Whole electrons as constraints: SH as its bond stretches, (5e, 6o)

The bond length is set to r = 1.35, 2.7, 3.4 and 4.3 Å. At each point H is the Coulomb Hamiltonian of 5 electrons in the 6 active orbitals of a ²B₁ CASSCF/def2-SVP solution, with 6 inner orbitals (4 a₁, 1 b₁, 1 b₂) kept full. This finite model is defined by its integrals in double precision, and its lower bounds say nothing about the continuum.

The active orbitals are rotated to diagonalize their Löwdin population on one side of the bond, A (S), assigned to A if that exceeds ½, and made natural within each side. At 4.3 Å, A has orbitals 1, 2, 3, 4 and 5 of these (C2v labels), where outer means beyond the valence shells:
1 (b₂): S 3pπ
2 (a₁): S 3pσ
3 (b₁): S 3pπ
4 (a₁): outer S d
5 (a₂): outer S dδ
6 (a₁): H 1sσ

E(r) is H's lowest doublet eigenvalue, in millihartree (mEh) from −397.989 hartree, and the stretching energy is E(4.3 Å) − E(1.35 Å). Do the density-matrix lower bounds share out fractions of an electron, and what does it buy to forbid that?

Energy bounds are rounded outwards (lower ones down, upper ones up). The gaps and percentages that follow come from the printed numbers.

⟨H⟩ is linear in the one- and two-electron density matrices (the moments), so its minimum under conditions that every state obeys is a lower bound, here certified in interval arithmetic. The minimizing moments are called the optimum. With annihilators a, occupations n = a†a and their total N, ⟨B†B⟩ ≥ 0 for any linear combination B of monomials aa (D), a†a† (Q) or a†a (G). For aaa (T1) or a†aa (T2), the three-electron terms cancel in ⟨B†B + BB†⟩ ≥ 0. With S_z = S = 1/2, the sum rules are ⟨X(N↑ − 3)⟩ = ⟨X(N↓ − 2)⟩ = ⟨XS₊⟩ = 0 for X = 1 or a†a.

A count K, meaning a sum of occupations with integer coefficients, has integer eigenvalues, so ⟨(K − j)(K − j − 1)⟩ ≥ 0 for every whole j. This cut is linear in the moments. It says that if ⟨K⟩ has the fractional part f, then K's variance is at least f(1 − f), where G only asks for 0.

Full CI gives a numerically exact trial state Ψ, and a stretching energy of 112.085 mEh. Each lower bound below is followed by its gap to the trial energy, as a share of that. N_A counts the active electrons on A, and is listed by its mean and variance (rounded and uncertified).
r | E ≤ | N_A in Ψ | E ≥ by DQG | its N_A | E ≥ by DQG+T1+T2 | its N_A
1.35 Å | 0.221 | 4.096, 0.390 | −1.174 (1.2%) | 4.097, 0.389 | 0.213 (0.0071%) | 4.096, 0.390
2.7 Å | 105.249 | 3.998, 0.049 | 103.914 (1.2%) | 3.997, 0.049 | 105.236 (0.012%) | 3.998, 0.049
3.4 Å | 111.468 | 3.999, 0.006 | 110.219 (1.1%) | 3.999, 0.006 | 111.461 (0.0062%) | 3.999, 0.006
4.3 Å | 112.306 | 4.000, 0.000 | 111.090 (1.1%) | 4.000, 0.000 | 112.300 (0.0054%) | 4.000, 0.000
At 4.3 Å neither optimum clearly breaks the cut for N_A, but other counts can still be too sharp.

At 4.3 Å, Ψ has the leading weights |211001⟩ 0.992, |011201⟩ 0.0029, |110111⟩ 0.0026, |011021⟩ 0.0019 (digits are occupations), and the mean occupations 1.99, 1.00, 1.00, 0.01, 0.01, 1.00. The DQG optimum has 1.97, 1.00, 1.01, 0.01, 0.01, 1.00. A search over coefficients 0 and ±1 now adds, at first one at a time, cuts that are violated by over 0.001 (n with no arrow counts both spins). Each line describes the optimum under the cuts above it, only the first few are shown, and a sum marked ≈ was taken before rounding. From DQG, each line's cut is the best of up to six tried.

From DQG, where E ≥ 111.090:
K = n₃ + n₅↑ has the mean 1.0189 and the variance 0.0127, below 0.0189×0.9811 = 0.0185 (in Ψ, 1.0013 and 0.0024). Imposing ⟨(K − 1)(K − 2)⟩ ≥ 0 gives E ≥ 111.161, with 5.8% of the gap closed.
K = n₂ + n₄↓ + n₆ has the mean 2.0088 and the variance 0.0025, below 0.0088×0.9912 = 0.0087 (in Ψ, 2.0039 and 0.0039). Imposing ⟨(K − 2)(K − 3)⟩ ≥ 0 gives E ≥ 111.213, with 10% of the gap closed so far.
K = n₅↓ + n₆↑ − n₅↑ has the mean 0.3260 and the variance 0.2162, below 0.3260×0.6740 = 0.2197 (in Ψ, 0.3319 and 0.2259). Imposing ⟨K(K − 1)⟩ ≥ 0 gives E ≥ 111.233, with 12% of the gap closed so far.
K = n₁↑ + n₄↑ + n₆↑ has the mean 1.3246 and the variance 0.2175, below 0.3246×0.6754 = 0.2192 (in Ψ, 1.3317 and 0.2242). Imposing ⟨(K − 1)(K − 2)⟩ ≥ 0 gives E ≥ 111.236, with 12% of the gap closed so far.

At 2.7 Å, the orbitals are 1 [S 3pπ, b₂], 2 [S 3pσ, a₁], 3 [S 3pπ, b₁], 4 [outer S d, a₁], 5 [outer S dδ, a₂] and 6 [H 1sσ, a₁], with the first 5 on A. Ψ has the leading weights |211001⟩ 0.944, |201002⟩ 0.025, |221000⟩ 0.023, |011201⟩ 0.0028, and the mean occupations 1.99, 1.00, 1.00, 0.01, 0.01, 1.00. The DQG optimum has 1.96, 1.00, 1.02, 0.01, 0.01, 1.00.

From DQG, where E ≥ 103.914:
K = n₃ + n₅↑ has the mean 1.0243 and the variance 0.0182, below 0.0243×0.9757 = 0.0237 (in Ψ, 1.0015 and 0.0023). Imposing ⟨(K − 1)(K − 2)⟩ ≥ 0 gives E ≥ 104.003, with 6.7% of the gap closed.
K = n₂ + n₄↓ + n₆ has the mean 2.0086 and the variance 0.0036, below 0.0086×0.9914 = 0.0085 (in Ψ, 2.0040 and 0.0043). Imposing ⟨(K − 2)(K − 3)⟩ ≥ 0 gives E ≥ 104.036, with 9.1% of the gap closed so far.
K = n₁↓ + n₂↓ + n₃↓ + n₄↓ + n₅↑ + n₆↓ − n₁↑ − n₄↑ − n₅↓ − n₆↑ has the mean 0.6564 and the variance 0.2198, below 0.6564×0.3436 = 0.2255 (in Ψ, 0.6478 and 0.2338). Imposing ⟨K(K − 1)⟩ ≥ 0 gives E ≥ 104.044, with 9.7% of the gap closed so far.
K = n₃↑ + n₅↑ − n₅↓ has the mean 0.9079 and the variance 0.0813, below 0.9079×0.0921 = 0.0836 (in Ψ, 0.9075 and 0.0847). Imposing ⟨K(K − 1)⟩ ≥ 0 gives E ≥ 104.061, with 11% of the gap closed so far.

The lower bounds after up to 20 such cuts each (at most 12 a round), with the share of each gap that the cut for N_A alone closes, and that all of them close (– if the search found none violated by over 0.001 at the start, or there was no gap):
r | DQG and cuts | N_A alone | all cuts | DQG+T1+T2 and cuts | N_A alone | all cuts
1.35 Å | −1.146 (1.2%) | – | 2.0% | 0.213 (0.0071%) | – | –
2.7 Å | 104.068 (1.1%) | – | 12% | 105.236 (0.012%) | – | –
3.4 Å | 110.371 (0.98%) | – | 12% | 111.461 (0.0062%) | – | –
4.3 Å | 111.239 (0.95%) | – | 12% | 112.300 (0.0054%) | – | –

At 4.3 Å, DQG with cuts (3.2 s, the whole search included) is still looser than DQG+T1+T2 without (1.0 s). In this orbital space the stretching energy is at least 111.090 − 0.221 = 110.869 mEh by DQG, and at least 112.300 − 0.221 = 112.079 by DQG+T1+T2.